Free energy of a mixed-spin Heisenberg cluster on an open chain of 4

Quantum spins a, c of size 2 and b, d of size 1 have H = ΣJ S·S′ = a·b + c·d − 2 b·c. With ħ and Boltzmann's constant 1, bound F = −T ln Z at T = 4.

Bounds are rounded outwards (lower ones down, upper ones up), and the gaps between them come from the printed numbers.

There are 5² × 3² = 225 states. With X = S(S + 1) = 6 and 2, the means mₙ of Hⁿ over them are m₁ = 0, m₂ = ΣJ²XX′/3 = (2×2×6 + 4×2×6)/3 = 24 and, with no triangles, m₃ = −ΣJ³XX′/6 = −(2×2×6 − 8×2×6)/6 = 12. Exact integer traces give the next ones as 3632/3, 4180/3, 233872/3, 393428/3.

Adding angular momenta, a·b ≥ −3, −2 b·c ≥ −4 and c·d ≥ −3, so H ≥ −10. Likewise a·b ≤ 2, −2 b·c ≤ 6 and c·d ≤ 2, so H ≤ 10.

Z/225 is the mean over the spectrum of φ(x) = exp(−(1/4)x), whose derivatives alternate in sign. A Gauss, Radau or Lobatto rule replaces the spectrum by a few weighted nodes with the same first K moments. It fixes none, one or both of those two ends as nodes, and the others are the roots of an orthogonal polynomial. By Hermite's remainder it overestimates Z if it has a node at −10, and otherwise underestimates it.
K = 2: Radau gives (6/31) φ(−10) + (25/31) φ(12/5) ≈ 2.3579 + 0.4426, so F ≥ −25.784.
   Radau gives (25/31) φ(−12/5) + (6/31) φ(10) ≈ 1.469 + 0.016, so F ≤ −23.246.
K = 3: Lobatto gives (213/1870) φ(−10) + 0.7602 φ(−3/19) + (243/1930) φ(10) ≈ 1.3876 + 0.7908 + 0.0103, so F ≥ −24.798.
   Gauss, from the roots of 2x² − x − 48, gives 0.52548 φ((1 − √385)/4) + 0.4745 φ((1 + √385)/4) ≈ 1.6827 + 0.1308, so F ≤ −24.045.
K = 4: Radau, from the roots of 729x² − 2722x − 11838, gives 0.06409 φ(−10) + 0.59251 φ(−2.5742) + 0.3434 φ(6.308) ≈ 0.7808 + 1.1277 + 0.0709, so F ≥ −24.396.
   Radau, from the roots of 639x² + 2038x − 9678, gives 0.377040 φ(−5.80045) + 0.5471 φ(2.611) + 0.07584 φ(10) ≈ 1.6075 + 0.2848 + 0.0062, so F ≤ −24.228.
K = 5: Lobatto, from the roots of 50763x² + 237x − 794359, gives 0.0423487 φ(−10) + 0.468313 φ(−3.95814) + 0.43269 φ(3.9535) + 0.05665 φ(10) ≈ 0.51591 + 1.25975 + 0.16104 + 0.00465, so F ≥ −24.318.
   Gauss, from the roots of 8487x³ − 6750x² − 424747x + 60156, gives 0.25596 φ(−6.7615) + 0.52058 φ(0.1414) + 0.22346 φ(7.415) ≈ 1.3877 + 0.5025 + 0.0350, so F ≤ −24.284.
K = 6: Radau, from the roots of x³ − 4.477x² − 36.30x + 66.87, gives 0.02807 φ(−10) + 0.35125 φ(−5.1330) + 0.4520 φ(1.633) + 0.1687 φ(7.977) ≈ 0.3420 + 1.2674 + 0.3005 + 0.0230, so F ≥ −24.301.
   Radau, from the roots of x³ + 3.5267x² − 36.262x − 58.371, gives 0.1856 φ(−7.372) + 0.4643 φ(−1.485) + 0.3090 φ(5.330) + 0.04108 φ(10) ≈ 1.172 + 0.673 + 0.082 + 0.003, so F ≤ −24.294.

Twenty traces took <0.01 s. Gaps are relative to −T ln 225 − F, which is 2.63 at the last row's midpoint.
K | F ≥ | F ≤ | gap
6 | −24.3005 | −24.2948 | 0.22%
7 | −24.29797 | −24.29709 | 0.033%
8 | −24.29747 | −24.29735 | 0.0046%
9 | −24.297424 | −24.297409 | 0.00057%
10 | −24.2974156 | −24.2974141 | 5.7×10⁻⁵%
For the lower bound at K = 6, the floor −9.60 from a certified diagonalization gives −24.3000.

Lieb's coherent-state bounds put Z/225 between those of classical spins of lengths S and S + 1. On this tree they are products of sinh(u)/u over bonds, where u is |J|/T times the two lengths. The shorter spins have u = 1/2 (×2), 1 and the longer ones 3/2 (×2), 3, so −29.29 ≤ F ≤ −22.64.

The susceptibility has χT = tr M²e^(−H/T)/Z, with M = ΣSᶻ. The same rules bound that trace, on the spectrum weighted by M², and it is divided by the opposite bound on Z. The mean of M² over all states is ΣX/3 = 16/3, that of M²H is (2/9)ΣJXX′ = 0, and higher powers of H give 824/9, 96, 32488/9, 8000. With K = 12:
T | F ≥ | F ≤ | χT ≥ | χT ≤
16 | −87.395 | −87.394 | 5.262 | 5.263
8 | −44.761 | −44.760 | 5.061 | 5.062
4 | −24.298 | −24.297 | 4.416 | 4.417
2 | −15.143 | −15.142 | 3.065 | 3.066
1 | −11.478 | −11.473 | 1.61 | 1.64